The best order of 5 unequal inverse-square repellers in a linear harmonic trap

5 classical particles move on the x axis: 2 of kind A (charge q = 2, trap energy 0.5x²), 2 of kind B (charge q = 3, trap energy 0.5x²) and 1 of kind C (charge q = 9, trap energy 0.5x²). A pair at distance r adds qq′/r². Find the order in the ground state, and enclose its energy E₀.

Bounds, including the cost of other orders, are rounded outwards (lower ones down, upper ones up), and the closest rival's energy down and its slack up. Percentages come from the printed bounds.

Clusters first. Write each trap energy as kx²/2. The k total 5, so Lagrange's identity bounds the trap energy below by Σ_pairs kk′r²/10, and each pair can be minimized alone.
pair | number | energy | best r | minimum
AA | 1 | (1/10)r² + 4/r² | 2.515 | 1.2649
AB | 4 | (1/10)r² + 6/r² | 2.783 | 1.5492
AC | 2 | (1/10)r² + 18/r² | 3.663 | 2.6833
BB | 1 | (1/10)r² + 9/r² | 3.08 | 1.8974
BC | 2 | (1/10)r² + 27/r² | 4.054 | 3.2863
So E₀ ≥ 21.29. The sum of a triple's three such pair energies has the minimum (certified as below) AAB 5.226 (×2), AAC 7.517 (×1), BAB 5.848 (×2), BAC 8.325 (×4), BBC 9.787 (×1). Each pair lies in 3 triples, and dividing the total by 3 gives E₀ ≥ 24.25. The 5 clusters of 4, divided by 3, give 26.97.

In a fixed order each pair energy is convex in x′ − x, so it lies above its tangent at trial positions, a constant force 2qq′/r³. The particles then decouple. With G the net force on one from the others, minimizing kx²/2 − Gx gives E ≥ E_trial − Σ (kx − G)²/(2k) for that whole order. Take BBAAC at −3.41, −1.56, −0.05, 1.3, 3.72. For each later particle, a row gives the distance, the pair energy and the force on that particle.
B₁ | 1.85, 2.62966, 2.8429 | 3.36, 0.53146, 0.3163 | 4.71, 0.27046, 0.1148 | 7.13, 0.53111, 0.149
B₂ | 1.51, 2.63146, 3.4854 | 2.86, 0.73353, 0.513 | 5.28, 0.96849, 0.3669
A₃ | 1.35, 2.19479, 3.2515 | 3.77, 1.26646, 0.6719
A₄ | 2.42, 3.07356, 2.5401
particle | G | kx | slack
B₁ | −3.423 | −3.41 | 8.45×10⁻⁵
B₂ | −1.5224 | −1.56 | 0.000707
A₃ | −0.1217 | −0.05 | 0.00257
A₄ | 1.3392 | 1.3 | 0.000768
C₅ | 3.7279 | 3.72 | 3.12×10⁻⁵
The rows' pair energies sum to 3.96269 + 4.33348 + 3.46125 + 3.07356, and the trap adds 14.79630. The minimum for BBAAC is therefore in [29.6231, 29.6273].

trial for BBAAC | lower | upper | gap/E₀
equal spacing 1.8 from −3.6, matched to the equilibrium | 2 | 32 | 101%
equilibrium rounded to 0.1 | 29.40 | 29.65 | 0.84%
equilibrium rounded to 0.01 | 29.6231 | 29.6273 | 0.014%
equilibrium rounded to 0.001 | 29.627077 | 29.627097 | 6.8×10⁻⁵%
Measured from the final upper bound, the cluster bounds leave 28%, 18% and 9.0%.

The closest rival, BAABC, taken at −3.28, −1.59, −0.25, 1.25, 3.87, has the unbalanced forces 0.021, 0.006, −0.064, 0.021, 0.016, so it can't go below its energy less its slack, 29.901 − 0.003 = 29.898. Certifying all 16 orders (up to reflection) at their equilibria, in interval arithmetic, took 0.02 s.
rank | order | spacings | E, at least
1 | BBAAC | 1.85, 1.51, 1.36, 2.42 | 29.627094
2 | BAABC | 1.69, 1.34, 1.50, 2.62 | 29.900
3 | BABAC | 1.69, 1.49, 1.51, 2.43 | 29.979
4 | ABABC | 1.62, 1.50, 1.50, 2.62 | 31.00
5 | ABBAC | 1.61, 1.66, 1.51, 2.42 | 31.13
6 | AABBC | 1.46, 1.47, 1.67, 2.62 | 31.48
7 | BAACB | 1.67, 1.34, 2.06, 2.42 | 34.24
8 | ACABB | 2.13, 2.08, 1.51, 1.83 | 35.04
9 | ABACB | 1.60, 1.50, 2.07, 2.41 | 35.45
10 | BACAB | 1.68, 2.02, 2.02, 1.68 | 35.56
11 | ACBAB | 2.12, 2.27, 1.47, 1.67 | 35.63
12 | AABCB | 1.45, 1.46, 2.26, 2.40 | 36.11
13 | ABBCA | 1.59, 1.64, 2.27, 2.11 | 36.89
14 | ABCAB | 1.58, 2.22, 2.01, 1.67 | 37.01
15 | AACBB | 1.45, 1.99, 2.24, 1.82 | 37.06
16 | ABCBA | 1.58, 2.21, 2.21, 1.58 | 38.48
The first equilibrium's energy is at most 29.627095. So 29.627094 ≤ E₀ ≤ 29.627095, and the ground state is BBAAC. Any inequivalent order costs at least 0.27 more, about 0.91% of E₀.